The equation of state of the spinless t–V model on the rectangular lattice

Spinless fermions move on an infinite two-dimensional lattice. The bond vectors, in the lattice basis, are of two types:
  α (chains): (1,0), with t = 1, V = 1
  β (between chains): (0,1), with t = 0.8, V = 0.8
Each site has four bonds.

  H = Σ_bonds [−t T_ij + V n_i n_j],

with T_ij = c†_i c_j + h.c. and n_i = c†_i c_i. Let e(n) be the ground-state energy per site at n fermions per site. What do bounds on it prove about the chemical potential, the charge gap at n = 1/2 and phase separation?

Bounds are rounded outwards (lower ones down, upper ones up), and the lines' intercepts down. Percentages come from the printed numbers.

Lower bounds come from Anderson's argument. In a symmetry-averaged state equivalent terms have equal means, so one cell of H − μ Σ n_i has the same mean as any cluster operator h with the same total coefficient for each type of term. That mean is at least the lowest level of h over all particle numbers. The coefficients are optimized on the sites 01 02 10 11 12 21, and then on 02 11 12 13 20 21 22 23 24 31 32 33 42, there with T_ij and n_i n_j allowed on further pairs, in 6 s a point. Sites are named by position, so 10 is the site at (1,0). Upper bounds are from mean-field states or strips in matrix-product states of bond dimension up to 64. The gap between the two is given relative to the energy that the upper bound gains over uncorrelated sites, filled at random.

At n = 1/2, with sites numbered from 1 as listed, the coefficients on six sites, at μ = 1.8, round to
  h = −0.43 T_14 − 0.06 T_25 − 0.51 T_46 − 0.05 T_12 − 0.4 T_34 − 0.35 T_45 + 0.79 n_1 n_4 − 0.05 n_2 n_5 + 0.26 n_4 n_6 − 0.04 n_1 n_2 + 0.17 n_3 n_4 + 0.67 n_4 n_5 − 0.37 n_1 + 0.05 n_2 − 0.09 n_3 − 0.95 n_4 − 0.31 n_5 − 0.13 n_6.
With 0, 1, 2, … fermions the lowest levels are about 0.00, −1.514, −1.513, −1.493, −1.513, −1.508, 0.00. The proved minimum gives e ≥ −1.5144 + 1.8 × 0.5 ≥ −0.615. A separate certificate, not shown, has less rounded coefficients, and its own minimum over all particle numbers gives −0.613.

The table's other lower bounds, including all those on 13 sites, come from separate certificates that are not shown. Unless stated otherwise, what follows uses the better lower bound in each row. Each certificate holds at every density, as a line of slope μ below e(n).
n | lower bound, 6 sites | lower bound, 13 sites | upper bound | uncorrelated sites | gap | the better bound's line
1/5 | −0.660 | −0.537 | −0.483 | 0.072 | 9.7% | −0.227 − 1.551n
1/4 | −0.725 | −0.604 | −0.529 | 0.113 | 12% | −0.317 − 1.148n
1/3 | −0.762 | −0.660 | −0.544 | 0.200 | 16% | −0.739 + 0.237n
2/5 | −0.736 | −0.623 | −0.507 | 0.288 | 15% | −0.963 + 0.85n
1/2 | −0.613 | −0.492 | −0.421 | 0.450 | 8.2% | −1.392 + 1.8n
3/5 | −0.376 | −0.263 | −0.147 | 0.648 | 15% | −1.913 + 2.75n
2/3 | −0.162 | −0.060 | 0.056 | 0.800 | 16% | −2.302 + 3.363n
3/4 | 0.175 | 0.296 | 0.371 | 1.013 | 12% | −3.265 + 4.748n
4/5 | 0.420 | 0.543 | 0.597 | 1.152 | 9.7% | −3.578 + 5.151n
Exactly, e(0) = 0 and e(1) = 1.8.

Since e is convex, its slopes on either side of n lie between those of any chords to a lower and a higher density. The best chords give:
  n = 1/5: μ ≥ (−0.537 − 0)/0.2 ≥ −2.69 and μ ≤ (−0.544 + 0.537)/(2/15) ≤ −0.05
  n = 1/4: μ ≥ (−0.604 − 0)/0.25 ≥ −2.42 and μ ≤ (−0.507 + 0.604)/0.15 ≤ 0.65
  n = 1/3: μ ≥ (−0.660 + 0.483)/(2/15) ≥ −1.33 and μ ≤ (−0.421 + 0.660)/(1/6) ≤ 1.44
  n = 2/5: μ ≥ (−0.623 + 0.529)/0.15 ≥ −0.63 and μ ≤ (−0.421 + 0.623)/0.1 ≤ 2.02
  n = 1/2: μ ≥ (−0.492 + 0.544)/(1/6) ≥ 0.31 and μ ≤ (0.056 + 0.492)/(1/6) ≤ 3.29
  n = 3/5: μ ≥ (−0.263 + 0.421)/0.1 ≥ 1.58 and μ ≤ (0.371 + 0.263)/0.15 ≤ 4.23
  n = 2/3: μ ≥ (−0.060 + 0.421)/(1/6) ≥ 2.16 and μ ≤ (0.597 + 0.060)/(2/15) ≤ 4.93
  n = 3/4: μ ≥ (0.296 + 0.147)/0.15 ≥ 2.95 and μ ≤ (1.8 − 0.296)/0.25 ≤ 6.02
  n = 4/5: μ ≥ (0.543 − 0.056)/(2/15) ≥ 3.65 and μ ≤ (1.8 − 0.543)/0.2 ≤ 6.29
The charge gap at n = 1/2, the jump of the slope, is at most 3.29 − 0.31 = 2.98. Chords cannot show that it is positive.

If two densities coexist, e is linear between them. That rules out these pairs, and any that enclose them:
  0 and 1/3: mixed with weights 2/5 and 3/5, they have energy at least −0.396, but e(1/5) ≤ −0.483;
  1/5 and 1/2: mixed with weights 5/9 and 4/9, they have energy at least −0.517, but e(1/3) ≤ −0.544;
  1/3 and 3/5: mixed with weights 3/8 and 5/8, they have energy at least −0.412, but e(1/2) ≤ −0.421;
  2/5 and 2/3: mixed with weights 5/8 and 3/8, they have energy at least −0.412, but e(1/2) ≤ −0.421;
  1/2 and 4/5: mixed with weights 4/9 and 5/9, they have energy at least 0.083, but e(2/3) ≤ 0.056;
  2/3 and 1: mixed with weights 3/5 and 2/5, they have energy at least 0.684, but e(4/5) ≤ 0.597.

At a given μ the density minimizes e − μn. A line a + sn and a trial value Φ of e − μn then require a + (s − μ)n ≤ Φ.
  At μ = 0 the state with n = 1/3 reaches −0.544, so n ≥ (−0.544 + 0.227)/(−1.551) ≥ 0.20 and n ≤ (−0.544 + 1.392)/1.8 ≤ 0.48.
  At μ = 1 the state with n = 1/2 reaches −0.921, so n ≥ (−0.921 + 0.317)/(−1.148 − 1) ≥ 0.28 and n ≤ (−0.921 + 1.913)/(2.75 − 1) ≤ 0.57.
  At μ = 2.5 the state with n = 1/2 reaches −1.671, so n ≥ (−1.671 + 0.963)/(0.85 − 2.5) ≥ 0.42 and n ≤ (−1.671 + 3.265)/(4.748 − 2.5) ≤ 0.71.
  At μ = 4 the state with n = 3/4 reaches −2.629, so n ≥ (−2.629 + 1.913)/(2.75 − 4) ≥ 0.57 and n ≤ (−2.629 + 3.578)/(5.151 − 4) ≤ 0.83.